Weighted Anderson clusters for the spin-(1, ½) Heisenberg sawtooth chain

Each cell n ∈ ℤ has spins aₙ and bₙ of lengths 1 and ½ (ħ = 1), and

H = Σₙ [aₙ·bₙ + bₙ·aₙ₊₁ + aₙ·aₙ₊₁].

Bound the ground-state energy per cell, e, by sharing each coupling among its copies in a finite cluster, equally and then optimally.

Gaps come from the printed, rounded bounds.

If the translates of K add up to H, then e is at least K's lowest level. All bounds are verified and rounded outwards. On the consecutive sites a₁, b₁, a₂, equal shares give

K = a₁·b₁ + b₁·a₂ + a₁·a₂.

For total spin ½, with a₁ + b₁ of length ½ or 3/2, the matrix is [[−2, 0], [0, −2]]. The sectors of K begin at −2 for total spin ½ (2 multiplets), −0.5 for 3/2 (2) and 2 for 5/2 (1). So e ≥ −2.

On the consecutive sites a₁, b₁, a₂, b₂, a₃ (written a₁…a₃), equal shares give

K = (1/2) (a₁·b₁ + a₂·b₂ + b₁·a₂ + b₂·a₃ + a₁·a₂ + a₂·a₃).

For total spin 0, with a₁ + b₁ and a₁ + b₁ + a₂ of lengths (½, ½), (3/2, ½), (½, 3/2) or (3/2, 3/2), the matrix is [[−2, 0, 0, 0], [0, −5/4, 0, 0], [0, 0, −5/4, 0], [0, 0, 0, −1/2]]. The sectors of K begin at −2 for total spin 0 (4 multiplets), −1.75 for 1 (9), −1.5 for 2 (8), 0 for 3 (4) and 2 for 4 (1). So e ≥ −2.

The lowest multiplet has ⟨a₁·b₁⟩ = −1.00 and ⟨a₂·b₂⟩ = 0.33; ⟨b₁·a₂⟩ = 0.33 and ⟨b₂·a₃⟩ = −1.00. To first order, moving part of a positive coupling to a copy with a higher mean raises the level. Optimizing and rounding gives

K = 0.4 a₁·b₁ + 0.6 a₂·b₂ + 0.6 b₁·a₂ + 0.4 b₂·a₃ + 0.5 a₁·a₂ + 0.5 a₂·a₃.

The sectors of K begin at −1.744 for total spin 0, −1.763 for 1, −1.739 for 2, −0.142 for 3 and 2 for 4. So e ≥ −1.763. This cluster's −1.762 in the table below uses the shares before rounding.

Matrix-product states of bond dimension χ give e ≤ −1.506 (χ = 2), −1.616 (χ = 4), −1.648 (χ = 8), −1.655 (χ = 16), −1.659 (χ = 32) and −1.660 (χ = 48). For 10 of the 16 clusters tried, picked by their results, the table has the lower bound with equal shares, that level's total spin, and the bound with optimized shares. A gap is the distance to −1.660 as a fraction of |e| ≈ 1.660.

cluster | spins | states | equal shares | total spin | gap | optimized | gap | time
a₁b₁a₂ | 3 | 18 | −2 | degenerate | 20% | −2 | 20% | 0.01 s
a₁…b₂ | 4 | 36 | −2.426 | 1 | 46% | −2 | 20% | 0.02 s
a₁…a₃ | 5 | 108 | −2 | 0 | 20% | −1.762 | 6.1% | 0.02 s
a₁…b₃ | 6 | 216 | −2.117 | ½ | 28% | −1.762 | 6.1% | 0.05 s
a₁…a₄ | 7 | 648 | −1.861 | ½ | 12% | −1.739 | 4.8% | 0.09 s
a₁…b₄ | 8 | 1296 | −1.985 | 0 | 20% | −1.739 | 4.8% | 0.2 s
b₁…b₅ | 9 | 2592 | −2.038 | ½ | 23% | −1.738 | 4.7% | 0.2 s
a₁…a₅ | 9 | 3888 | −1.827 | 0 | 10% | −1.711 | 3.1% | 0.6 s
a₁…b₅ | 10 | 7776 | −1.915 | ½ | 15% | −1.711 | 3.1% | 1 s
b₁…b₆ | 11 | 15552 | −1.961 | 0 | 18% | −1.711 | 3.1% | 4 s

So −1.711 ≤ e ≤ −1.660. The lower bound comes from the row a₁…a₅, by a separate certificate that is not printed. Optimized, a₁…a₃ already beats the −1.827 of nine spins with equal shares. The cluster b₁…b₅, which cuts a₁·b₁, a₁·a₂ on the left and b₅·a₆, a₅·a₆ on the right, leaves an optimized gap of 0.078, which is 1.5 times the 0.051 of a₁…a₅, which cuts b₀·a₁, a₀·a₁ on the left and a₅·b₅, a₅·a₆ on the right. On b₁…b₅ optimizing gains 0.300. With the rest kept equal, reweighting aₙ·bₙ alone recovers 25% of the unrounded gain; bₙ·aₙ₊₁ alone, 25%; aₙ·aₙ₊₁ alone, 0.3% (separate gains need not add up).

On a₁…a₅, the rounded shares below, listed from left to right, prove e ≥ −1.713. This cluster's −1.711 in the table above uses the shares before rounding. At the optimum, some state of the lowest level gives all copies of a term one mean. The means are uncertified.

term | copies' means at equal shares | new shares | common mean at the optimum | trial state
aₙ·bₙ | −1.00, −0.37, −0.20, 0.31 | 0.12, 0.34, 0.34, 0.2 | −0.301 | −0.296
bₙ·aₙ₊₁ | 0.31, −0.20, −0.37, −1.00 | 0.2, 0.34, 0.34, 0.12 | −0.301 | −0.296
aₙ·aₙ₊₁ | −1.24, −1.15, −1.15, −1.24 | 0.16, 0.34, 0.34, 0.16 | −1.108 | −1.069

Periodic rings have the uncertified energies per cell −1.7223 for 4 cells (below [−1.711, −1.660]), −1.6619 for 5 (inside) and −1.6716 for 6 (inside).

With coupling J on aₙ·aₙ₊₁, the cluster a₁…a₃ has these rounded best shares. The upper bounds use χ ≤ 16.

J | equal-share bound | shares of aₙ·bₙ | bₙ·aₙ₊₁ | aₙ·aₙ₊₁ | e ≥ | e ≤
0.25 | −1.25 | 0.5, 0.5 | 0.5, 0.5 | 0.125, 0.125 | −1.25 | −1.2462
0.5 | −1.412 | 0.45, 0.55 | 0.55, 0.45 | 0.25, 0.25 | −1.362 | −1.263
1.5 | −2.691 | 0.4, 0.6 | 0.6, 0.4 | 0.75, 0.75 | −2.412 | −2.248
2 | −3.406 | 0.4, 0.6 | 0.6, 0.4 | 1, 1 | −3.125 | −2.903